A strict-correlation bound on the ground state of three electrons hopping on 7 sites of a triangular lattice

A finite lattice model has three spin-polarized electrons, at most one per site. Along two unit vectors at 60°, the sites are A (4,0), B (3,1), C (2,2), D (3,2), E (0,3), F (1,3), G (2,3):

       A
      B
     C D
  E F G

The softened Coulomb pair energy 500/√(r² + 9) is rounded to w = 158, 144, 139, 125, 118, 107 at squared distances r² = 1, 3, 4, 7, 9, 13. With n_i counting the particles on site i, the Hamiltonian is Ĥ = T + W, where W is the total repulsion and T hops with amplitude −t = −20 along the bonds AB, BC, BD, CD, CF, CG, DG, EF, FG. E₀ is its lowest eigenvalue.

Bounds are rounded outwards (lower ones down, upper ones up). Gaps come from the printed numbers.

The pair energies are
    B   C   D   E   F   G
A 158 139 144 107 118 125
B     158 158 125 139 144
C         158 144 158 158
D             125 144 158
E                 158 139
F                     158

Upper bounds. Without hopping, the best configuration (list of occupied sites) is AEG, with repulsion 107 + 125 + 139 = 371, so E₀ ≤ 371. A trial vector from diagonalizing 35 states gives E₀ ≤ 305.54, with ⟨n⟩ = A 0.85, B 0.22, C 0.25, D 0.29, E 0.82, F 0.25, G 0.33 (rounding makes them total 3.01). Gaps are relative to the 65.46 that hopping gains.

Lower bounds. For any potential u, Ĥ = (T + Σ u_i n_i) + (W − Σ u_i n_i). The first part describes free fermions, and is at least the sum of its lowest filled levels, which are rounded down here. The second is classical, and is at least its minimum over the 35 configurations.
1. Take u = 0. The filled levels sum to −60.45 − 24.94 − 9.83 = −95.22. The classical minimum is 371, at AEG. So E₀ ≥ 275.78 (gap 45%).
2. Take the mean field of the trial occupations, Σ_{j≠i} w_ij ⟨n_j⟩, rounded and shifted: u = (0, 134, 138, 117, 6, 124, 107). The filled levels sum to −3.11 + 2.45 + 64.59 = 63.93. The classical minimum is 455 − 396 = 59, at BCF. So E₀ ≥ 122.93 (gap 279%).
3. Maximize over u, which is Kohn–Sham theory with the strictly correlated functional, and round: u = (0, 32, 32, 18, 0, 25, 13). The filled levels sum to −38.19 − 12.30 − 4.43 = −54.92. The classical minimum is 390 − 32 = 358, at ABE (tied with ABF, ACE, ACF, ADE, AEF, AEG and BDE). So E₀ ≥ 303.08 (gap 3.8%).

Before u is rounded, mixtures of the free ground states and of the classical minima share one density, A 0.79, B 0.25, C 0.24, D 0.31, E 0.77, F 0.29, G 0.35 (uncertified). The determinant of the filled levels is itself a trial state, with energy at most 306.7. The gap of 2.46 has two sources: the trial vector lies 0.70 above step 3's sum of levels and 1.76 above its classical minimum. Eight of the vector's likeliest configurations are
configuration | repulsion W | Σu | W − Σu above its minimum | probability
AEG | 107 + 125 + 139 = 371 | 13 | 0 | 0.217
ADE | 144 + 107 + 125 = 376 | 18 | 0 | 0.185
ACE | 139 + 107 + 144 = 390 | 32 | 0 | 0.170
AEF | 107 + 118 + 158 = 383 | 25 | 0 | 0.067
ABE | 158 + 107 + 125 = 390 | 32 | 0 | 0.053
ADF | 144 + 118 + 144 = 406 | 43 | 5 | 0.053
BEG | 125 + 144 + 139 = 408 | 45 | 5 | 0.048
AFG | 118 + 125 + 158 = 401 | 38 | 5 | 0.042

Changing the hopping, with u optimized anew and each gap relative to that hopping's gain:
t | E₀ ≥, with u = 0 | E₀ ≥, best u | E₀ ≤ | gap
3 | 356.7 | 367.354 | 367.442 | 2.5%
10 | 323.3 | 344.77 | 345.58 | 3.2%
20 | 275.7 | 303.08 | 305.54 | 3.8%
30 | 228.1 | 258.02 | 261.82 | 3.5%
100 | −105.1 | −70.41 | −64.44 | 1.4%
300 | −1057.2 | −1020.96 | −1014.26 | 0.48%